Closed-form bounds for an acyclic C₁₃H₁₅ radical in the Hubbard model

The molecule is C₁₃H₁₅, with the SMILES [CH2]C(=C)C(=C)C(=C)C=C(C=C)C=C. Its 13 carbons, numbered in that order, have one π orbital each, and the 12 bonds are 1–2–3, 4–5, 6–7, 8–9–10–11, 12–13, 2–4, 4–6, 6–8 and 9–12. The Hamiltonian is H = −t Σ hᵢⱼ + U Σ nᵢ↑nᵢ↓, where hᵢⱼ = Σσ (c†ᵢσ cⱼσ + h.c.) hops along a bond. Here t = 1 and U = 12, so energies are in units of t.

We bracket E₀, the lowest energy of this finite lattice model with 13 π electrons, from the bond graph and its spectrum. Working figures are rounded, while bounds come from interval arithmetic.

Bounds are rounded outwards (lower ones down, upper ones up), and working figures to the nearest. Gaps and percentages come from the printed bounds.

The graph is bipartite, with the seven atoms 1, 3, 4, 7, 8, 10 and 12 on one sublattice and six on the other, so by Lieb's theorem the ground state has spin 1/2. Its adjacency matrix A has one zero eigenvalue, and the others are ±x, where y = x² solves y⁶ − 12y⁵ + 51y⁴ − 94y³ + 76y² − 24y + 2 = 0. So x = 2.21720, 1.90458, 1.36096, 1, 0.69107 and 0.35607. Dropping the repulsion gives E₀ ≥ −2Σx ≥ −15.060.

Langer and Mattis's bound splits H − 39 by spin, into two copies of Tσ + 3Σsᵢ(nᵢσ − ½), where Tσ is one spin's hopping and sᵢ = 2nᵢ,−σ − 1 = ±1 is conserved. With s the diagonal matrix of those signs, each is at least −½tr√(A² + 9 − 3(As + sA)). Changing sign on one sublattice reverses only the last term, so by concavity it can be dropped:
E₀ ≥ 39 − tr√(A² + 9) ≈ 39 − 2(3.7304 + 3.5535 + 3.2943 + 3.1623 + 3.0786 + 3.0211) − 3 = −3.6804, and the certified bound is E₀ ≥ −3.681.

Counting closed walks avoids the eigenvalues. From tr A² = 24, Jensen's inequality gives E₀ ≥ 39 − 13√(24/13 + 9) ≥ −3.814. The graph has 12 bonds, 15 two-bond paths, 16 three-bond paths and four three-armed stars, so tr A⁴ = 2×12 + 4×15 = 84 and tr A⁶ = 2×12 + 12×15 + 6×16 + 12×4 = 348. The Gauss rule with these moments of y = x² has nodes at the roots of 43y² − 209y + 108, 0.588 and 4.273, with weights 8.561 and 4.439. It can only overestimate √(y + 9), whose fourth derivative is negative, so E₀ ≥ −3.681, which recovers 100% of the 0.133 that Jensen lost at these digits.

For upper bounds, let the two spins fill the negative levels of −A with opposite staggered potentials ±Δ. At Δ = 5.8, with ω = √(x² + Δ²), each eigenvalue ±x contributes −x²/ω to the hopping energy and Δ/ω to the total staggered moment.

x | eigenvalues | ω | x²/ω | Δ/ω
2.21720 | 2 | 6.20935 | 0.79171 | 0.93408
1.90458 | 2 | 6.10471 | 0.59420 | 0.95009
1.36096 | 2 | 5.95753 | 0.31090 | 0.97356
1.00000 | 2 | 5.88558 | 0.16991 | 0.98546
0.69107 | 2 | 5.84103 | 0.08176 | 0.99298
0.35607 | 2 | 5.81092 | 0.02182 | 0.99812
0.00000 | 1 | 5.80000 | 0.00000 | 1.00000

The hopping energy is −3.94060, and the moment per atom is m = 0.974506. Each atom's double occupancy is (1 − mᵢ²)/4, and uneven moments only lower the total, so this spin-density wave's repulsion is at most 39(1 − m²) ≈ 1.96318, and E₀ ≤ −1.977. A self-consistent unrestricted determinant reaches −1.982, with |n↑ − n↓| = 0.99 (1, 3, 5, 7, 11, 13), 0.97 (8, 10, 12) and 0.96 (2, 4, 6, 9) on the atoms in brackets.

A product of singlets puts the two-electron ground state on 2–3, 4–5, 6–7, 8–9, 10–11 and 12–13 (6 − √40 = −0.3246 each), and leaves one electron on atom 1. The other six bonds average to zero, so E₀ ≤ −1.947.

With the unrestricted determinant, −3.681 ≤ E₀ ≤ −1.982, a gap of 86% of that state's binding energy from separate atoms. Redoing the closed-form constructions at other U gives:

U | E₀ ≥ | ≤ spin-density wave | ≤ product of singlets | gap to the best of these
0.5 | −13.668 | −13.445 | −10.593 | 1.7%
1 | −12.474 | −11.849 | −9.369 | 5.3%
2 | −10.554 | −8.929 | −7.416 | 18%
4 | −7.928 | −5.462 | −4.970 | 45%
8 | −5.101 | −2.925 | −2.832 | 74%
16 | −2.855 | −1.490 | −1.477 | 92%